The ⁶F terms of g⁹ with Coulomb repulsion in a trap: a test of Hund's first rule by pair counting

Nine electrons occupy the 18 states of one l = 4 shell, without spin–orbit coupling. With n_λ the number of pairs of orbital angular momentum λ,
H = 100 n₀ + 37 n₁ + 25 n₂ − 2 n₃ − 5 n₄ − 21 n₅ − 14 n₆ − 21 n₇ + 26 n₈,
scaled and rounded from Coulomb repulsion between nodeless oscillator orbitals, less its monopole part. Bound E, the lowest of the eight ⁶F terms, and compare it with the term that Hund's rules pick.

Bounds are rounded outwards (lower ones down, upper ones up). Gaps and percentages come from the printed numbers.

Hund's term ¹⁰S occurs once and contains the determinant with m = 4, …, −4 up. That has n₁ = 3, n₃ = 7, n₅ = 11 and n₇ = 15, so E(¹⁰S) = −449.

Minimizing ⟨H⟩ over mean n_λ ≥ 0, under conditions that every state obeys, bounds E from below. Of the 36 pairs, spin 5/2 makes Y = n₁ + n₃ + n₅ + n₇ = S(S + 1)/2 + 3·9·7/8 = 28 triplets. L = 3 fixes X = 2 n₁ + 6 n₂ + 12 n₃ + 20 n₄ + 30 n₅ + 42 n₆ + 56 n₇ + 72 n₈ at 12 + 9·7·20 = 1272. So E ≥ −700.0, at n₅ = 316/13, n₆ = 8 and n₇ = 48/13. The squares of the charge and spin multipoles of rank k ≤ 8 can't be negative: G_k = 9 + 2 Σ R_k n_λ ≥ 0 and G′_k = 27 + 2 (Σ_(λ odd) − 3 Σ_(λ even)) R_k n_λ ≥ 0, with the 6j symbol R_k = 9(−1)^λ{4 4 λ; 4 4 k}. With v particles unpaired (the seniority), the quasi-spin Casimir gives n₀ = (9 − v)(11 − v)/36. The levels divide into 1 with v = 5, 5 with v = 7 and 2 with v = 9, so n₀ ≤ 2/3.

Each step imposes the violated condition that raises the bound most. Only the closest runners-up are named, and bounds come from the unrounded minima.
1. G₂ = 9 + (1540 n₀ + 1309 n₁ + 883 n₂ + 334 n₃ − 230 n₄ − 665 n₅ − 791 n₆ − 392 n₇ + 784 n₈)/770 is −22.1 there. Imposing G₂ ≥ 0 gives E ≥ −457.3, at n₃ = 593/66, n₄ = 8, n₅ = 7/3 and n₇ = 367/22. In its place, G₆ (which was −8.5) would give −615.1, G′₆ (which was −4.0) would give −671.2 and G′₅ (which was −8.9) would give −682.0.
2. G₄ = 9 + (2002 n₀ + 1001 n₁ − 299 n₂ − 949 n₃ − 467 n₄ + 581 n₅ + 721 n₆ − 784 n₇ + 196 n₈)/1001 is −15.0 there. Imposing G₄ ≥ 0 gives E ≥ −385.7, at n₂ ≈ 7.28, n₃ ≈ 1.27, n₄ ≈ 0.723, n₅ ≈ 11.48 and n₇ ≈ 15.26. In its place, G′₃ (which was −6.8) would give −451.6 and G′₇ (which was −2.1) would give −452.1.
3. G₆ = 9 + (2860 n₀ − 143 n₁ − 1469 n₂ + 442 n₃ + 1030 n₄ − 1205 n₅ + 601 n₆ − 152 n₇ + 16 n₈)/1430 is −8.86 there. Imposing G₆ ≥ 0 gives E ≥ −381.2, at n₂ ≈ 3.46, n₃ ≈ 6.99, n₅ = 413/45, n₆ = 163/50, n₇ = 651/55 and n₈ ≈ 1.28. In its place, G′₂ (which was −15) would give −383.3.
Now all 16 hold. The linear program's multipliers give a certificate, in which no term after the first is negative in this sector. Using Σ n_λ = 36,
H = −75463/198 + (2304/55) n₀ + (37/33) n₁ + (22/45) n₄ + (190/9) G₂ + (2899/495) G₄ + (325/594) G₆ − (881/99) (Y − 28) + (1/264) (X − 1272) ≥ −75463/198.

The best ⁶F vector in 86 determinants, with n_λ ≈ 0.22, 2.30, 1.18, 5.19, 2.39, 8.06, 3.06, 12.45, 1.15, gives E ≤ −329.1. Its excess of 52.1 over −381.2 comes from the certificate's terms (multiplier times value in the unrounded state), led by (190/9)·0.975 for G₂ (40%), (2899/495)·2.71 for G₄ (30%), (2304/55)·0.222 for n₀ (18%), (37/33)·2.30 for n₁ (5%) and (325/594)·4.51 for G₆ (5%). The linear program (3 ms) leaves a gap of 43% of 119.9, that vector's distance to ¹⁰S. For O cubic in the fermion operators, O†O + OO† ≥ 0 has no three-body part. These T1 and T2 conditions (0.1 s) raise the bound to −354.1 (gap 21%).
So 94.9 ≤ E − E(¹⁰S) ≤ 119.9, with the lower bound from the run with T1 and T2, whose own certificate isn't printed. The ⁶F terms obey Hund's first rule, as is proved from step 2 on.

Lower and upper bounds on the lowest term of each of these types, measured from ¹⁰S:
term | how many | linear program | + T1, T2 | at most
⁶S | 3 | 67.8 | 100.8 | 119.0
⁶P | 3 | 77.1 | 98.2 | 140.0
⁶D | 9 | 67.8 | 95.4 | 108.8
⁶F | 8 | 67.8 | 94.9 | 119.9
⁶G | 12 | 67.9 | 94.7 | 125.7
⁶H | 10 | 67.9 | 94.9 | 136.3
⁶I | 12 | 67.9 | 95.2 | 129.3
⁶K | 9 | 68.0 | 95.6 | 117.7
⁶L | 9 | 68.1 | 96.0 | 134.8